Sharing out the kinetic energy in H₈⁷⁺ as a piece of the triangular lattice

Nuclei 1–8, each of charge 1, are fixed in the xy plane at (0,2), (1,1), (1,3), (2,2), (3,1), (3,3), (4,0) and (4,4), with x in units of 0.4 and y in units of 0.4√3. An electron in ℝ³, at distances r₁, …, r₈ from them, has H = −½Δ − 1/r₁ − … − 1/r₈ in atomic units. How well do fragments of fewer than 8 nuclei bound its ground energy E from below?

Bounds are rounded outwards (lower ones down, upper ones up). Gaps, and the percentages of them closed, come from the printed bounds.

The point group C₂v makes the sites within {2,3}, {5,6} and {7,8} equivalent. The distances are
site | to 1 | to 2 | to 3 | to 4 | to 5 | to 6 | to 7 | to 8
1 | 0 | 0.8 | 0.8 | 0.8 | 1.39 | 1.39 | 2.12 | 2.12
2 | 0.8 | 0 | 1.39 | 0.8 | 0.8 | 1.6 | 1.39 | 2.4
4 | 0.8 | 0.8 | 0.8 | 0 | 0.8 | 0.8 | 1.6 | 1.6
5 | 1.39 | 0.8 | 1.6 | 0.8 | 0 | 1.39 | 0.8 | 2.12
7 | 2.12 | 1.39 | 2.4 | 1.6 | 0.8 | 2.12 | 0 | 2.77

If H is an average of Hamiltonians with charges on fewer sites, E is at least the average of their ground energies, since H's ground state is a trial state for each of these fragments. If each fragment's weight is shared among its images under C₂v, it's enough to match the total charges 1 on {1}, 2 on {2,3}, 1 on {4}, 2 on {5,6} and 2 on {7,8}. Single atoms do best with charge 8 each and the weights 1/8, 1/4, 1/8, 1/4 and 1/4, which gives E ≥ −32. For more sites, a search with linear programs picks weights, and charges in steps of 0.5. Beyond pairs it skips some sets of sites, favouring the most spread out. Pairs are certified in spheroidal coordinates, larger fragments by Birman–Schwinger.

With nearest-neighbour pairs:
−½Δ − 4/r₁ − 4/r₂ (sites 0.8 apart) ≥ −14.14, weight 1/4
−½Δ − 4/r₂ − 4/r₄ (sites 0.8 apart) ≥ −14.14, weight 1/4
−½Δ − 4/r₅ − 4/r₇ (sites 0.8 apart) ≥ −14.14, weight 1/2
The charges add up: (1/4)(4) = 1 on {1}; (1/4)(4) + (1/4)(4) = 2 on {2,3}; (1/4)(4) = 1 on {4}; (1/2)(4) = 2 on {5,6}; (1/2)(4) = 2 on {7,8}. So E ≥ −(1/4)(14.14) − (1/4)(14.14) − (1/2)(14.14) ≥ −14.14.

With all pairs:
−½Δ − 4/r₁ − 4/r₇ (sites 2.12 apart) ≥ −9.92, weight 1/4
−½Δ − 4/r₂ − 4/r₆ (sites 1.6 apart) ≥ −10.65, weight 1/2
−½Δ − 4/r₄ − 4/r₇ (sites 1.6 apart) ≥ −10.65, weight 1/4
The charges add up: (1/4)(4) = 1 on {1}; (1/2)(4) = 2 on {2,3}; (1/4)(4) = 1 on {4}; (1/2)(4) = 2 on {5,6}; (1/4)(4) + (1/4)(4) = 2 on {7,8}. So E ≥ −(1/4)(9.92) − (1/2)(10.65) − (1/4)(10.65) ≥ −10.47.

With triples:
−½Δ − 2.5/r₁ − 2.5/r₅ − 2.5/r₆ (sites 1.39, 1.39, 1.39 apart) ≥ −7.54, weight 16/85
−½Δ − 3/r₁ − 3/r₅ − 3/r₆ ≥ −9.65, weight 3/17
−½Δ − 2.5/r₂ − 3/r₃ − 3/r₇ (sites 1.39, 1.39, 2.4 apart) ≥ −8.04, weight 4/17
−½Δ − 2/r₂ − 2.5/r₄ − 3/r₈ (sites 0.8, 2.4, 1.6 apart) ≥ −7.64, weight 6/17
−½Δ − 2.5/r₄ − 2.5/r₇ − 2.5/r₈ (sites 1.6, 1.6, 2.77 apart) ≥ −6.42, weight 4/85
The charges add up: (16/85)(2.5) + (3/17)(3) = 1 on {1}; (4/17)(5.5) + (6/17)(2) = 2 on {2,3}; (6/17)(2.5) + (4/85)(2.5) = 1 on {4}; (16/85)(5) + (3/17)(6) = 2 on {5,6}; (4/17)(3) + (6/17)(3) + (4/85)(5) = 2 on {7,8}. So E ≥ −(16/85)(7.54) − (3/17)(9.65) − (4/17)(8.04) − (6/17)(7.64) − (4/85)(6.42) ≥ −8.02.

With quadruples:
−½Δ − 2/r₁ − 2.5/r₄ − 1.5/r₇ − 1.5/r₈ (sites 0.8, 2.12, 2.12, 1.6, 1.6, 2.77 apart) ≥ −7.67, weight 2/35
−½Δ − 2/r₁ − 2.5/r₄ − 2/r₇ − 2/r₈ ≥ −8.27, weight 4/35
−½Δ − 2.5/r₁ − 2.5/r₅ − 2.5/r₆ (sites 1.39, 1.39, 1.39 apart) ≥ −7.54, weight 8/35
−½Δ − 3/r₁ − 3/r₅ − 3/r₆ ≥ −9.65, weight 1/35
−½Δ − 2/r₂ − 2.5/r₃ − 2/r₅ − 2/r₈ (sites 1.39, 0.8, 2.4, 1.6, 1.39, 2.12 apart) ≥ −7.83, weight 12/35
−½Δ − 2/r₂ − 2.5/r₄ − 3/r₈ (sites 0.8, 2.4, 1.6 apart) ≥ −7.64, weight 8/35
The charges add up: (2/35)(2) + (4/35)(2) + (8/35)(2.5) + (1/35)(3) = 1 on {1}; (12/35)(4.5) + (8/35)(2) = 2 on {2,3}; (2/35)(2.5) + (4/35)(2.5) + (8/35)(2.5) = 1 on {4}; (8/35)(5) + (1/35)(6) + (12/35)(2) = 2 on {5,6}; (2/35)(3) + (4/35)(4) + (12/35)(2) + (8/35)(3) = 2 on {7,8}. So E ≥ −(2/35)(7.67) − (4/35)(8.27) − (8/35)(7.54) − (1/35)(9.65) − (12/35)(7.83) − (8/35)(7.64) ≥ −7.82.

All 8 nuclei together, with 11 Sturmian shells each, give −7.1906 ≤ E ≤ −7.1844 in 1.6 s. Gaps are measured from −7.1844.
fragments | site sets tried | lower | gap/(−E) | previous gap closed | added time
atoms | 5 | −32 | 345% | – | –
nearest-neighbour pairs | 6 | −14.14 | 97% | 72% | 0.1 s
all pairs | 16 | −10.47 | 46% | 53% | 0.3 s
triples | 15 | −8.02 | 12% | 75% | 21 s
quadruples | 12 | −7.82 | 8.8% | 24% | 24 s

By weight, the chosen pairs are 1.73 apart, against 1.41 over all 28 pairs. Searching again without one pair and its equivalents takes −10.47 to −11.10 for {4,7}, −10.67 for {2,6} and −10.54 for {1,7}. The pair bound lets each fragment choose its own state, with these uncertified moments:
state | ⟨−½Δ⟩ | ⟨1/r⟩ at 1 | ⟨1/r⟩ at 2,3 | ⟨1/r⟩ at 4 | ⟨1/r⟩ at 5,6 | ⟨1/r⟩ at 7,8
{1,7}, charges 4, 4 | 7.84 | 2.22 | – | – | – | 2.22
{2,6}, charges 4, 4 | 7.45 | – | 2.26 | – | 2.26 | –
{4,7}, charges 4, 4 | 7.45 | – | – | 2.26 | – | 2.26
all 8 | 1.9 | 1.27 | 1.25 | 1.79 | 1.16 | 0.630
On average they pay 7.55 of kinetic energy for 18.0 of attraction, where the real state pays 1.9 for 9.1.

The nuclei repel by at least 23.66, so the −14.14 from nearest-neighbour pairs, unlike the atoms' bound, puts this geometry above −0.5, the energy of hydrogen and 7 distant bare nuclei.